Bounds on the angular correlation of Ar¹⁶⁺ in its 1¹S state

Ar¹⁶⁺ has H = −½∇₁² − ½∇₂² − 18/r₁ − 18/r₂ + 1/r₁₂, in atomic units, in the continuum, with a fixed nucleus. ψ is its lowest ¹S state, 1¹S. Enclose ⟨cos θ₁₂⟩ and ⟨r₁·r₂⟩, where θ₁₂ is the angle between the two position vectors, using Hylleraas trial functions φ: exponentials times polynomials in r₁, r₂ and r₁₂, integrated in interval arithmetic. Bounds are rounded outwards. Widths are taken from the printed bounds; other table entries, intermediate steps and diagnostics use unrounded values.

Temple's L is rounded down. The table's values of τ and the margins after “within” are rounded up.

Dropping the repulsion lowers every level, so the second ¹S level of Ar¹⁶⁺ is above the bare 1s2s energy, β = −162(1 + 1/4) = −405/2 = −202.5. The 252-term function has the energy U = −312.907186054 and variance 0.000972, so Temple gives L = U − 0.000972/110.4 ≈ −312.90719486.

φ = exp(−ζ(r₁ + r₂)), with ζ = 283/16, has E = −ζ² ≈ −312.847656, so by Eckart its angle to the 1¹S state has tan θ ≤ τ = √((E − L)/(β − E)) = √(0.059539/110.35) ≈ 0.02323. Expanding ⟨ψ|A|φ⟩ about either state shows that their means differ by at most τ(Δ + Δ_ψ), with Δ and Δ_ψ the standard deviations of A in φ and ψ. The gap limits Δ_ψ: Aψ holds the excitation energy ½⟨|∇A|²⟩, so Δ_ψ² ≤ ⟨|∇A|²⟩/(2(β − U)).

For A = cos θ₁₂, φ has the mean a = 0 and mean square 1/3, so Δ = 0.5774. As |A| ≤ 1, Δ_ψ ≤ 1, and ⟨A⟩ is within 0.02323×(0.5774 + 1) ≈ 0.0367 of a.

For A = r₁·r₂, φ has the mean a = 0 and mean square 3/ζ⁴ ≈ 3.065×10⁻⁵, so Δ = 0.005536. Here |∇A|² = r₁² + r₂², whose mean the largest function bounds in the same way by 0.01938. So Δ_ψ² ≤ 0.01938/220.8, and ⟨A⟩ is within 0.02323×(0.005536 + 0.009368) ≈ 0.000347 of a.

Each row takes the same L, and all terms up to a total degree, with the exponents (18, 18) from degree 1 and (21.5, 21.5) from degree 6. The coefficients minimize E, but at degree 1 they are then rounded to two digits:
degree | terms | seconds | E − L | τ | ⟨cos θ₁₂⟩ in φ | in ψ | ⟨r₁·r₂⟩ in φ | in ψ
0 | 1 | 0.63 (mostly shared set-up) | 0.0595 | 0.0233 | 0 | [−0.0367, 0.0367] | 0 | [−0.000347, 0.000347]
1 | 3 | 0.079 | 0.0114 | 0.0102 | −0.009885 | [−0.0259, 0.0062] | −9.780×10⁻⁵ | [−0.000249, 0.000054]
2 | 7 | 0.080 | 0.000883 | 0.00283 | −0.007518 | [−0.0120, −0.0030] | −6.461×10⁻⁵ | [−0.000107, −0.000022]
3 | 13 | 0.16 | 0.000200 | 0.00135 | −0.007419 | [−0.00954, −0.00529] | −6.738×10⁻⁵ | [−0.0000875, −0.0000473]
4 | 22 | 0.23 | 5.99×10⁻⁵ | 0.000737 | −0.0073993 | [−0.00857, −0.00623] | −6.7173×10⁻⁵ | [−0.0000782, −0.0000561]
6 | 50 | 1.2 | 1.03×10⁻⁵ | 0.000306 | −0.0073929 | [−0.00788, −0.00691] | −6.7161×10⁻⁵ | [−0.0000718, −0.0000626]
8 | 95 | 2.5 | 9.06×10⁻⁶ | 0.000287 | −0.0073928 | [−0.00785, −0.00694] | −6.7161×10⁻⁵ | [−0.0000715, −0.0000628]
12 | 252 | 16 | 8.80×10⁻⁶ | 0.000283 | −0.0073928 | [−0.00784, −0.00694] | −6.7161×10⁻⁵ | [−0.0000714, −0.0000629]

The last intervals are 12% and 13% of their middles wide. From degree 6 on, most of E − L is Temple's own gap U − L, so that only a better L would help much. The largest function's spreads are 0.577 and 0.00554, against the bounds on Δ_ψ of 1.00 and 0.00937. ⟨cos θ₁₂⟩ is negative, as degree 2 is the first to prove. ⟨r₁·r₂⟩ is negative, as degree 2 is the first to prove. So the electrons favour opposite sides of the nucleus, which no function of r₁ and r₂ alone can show.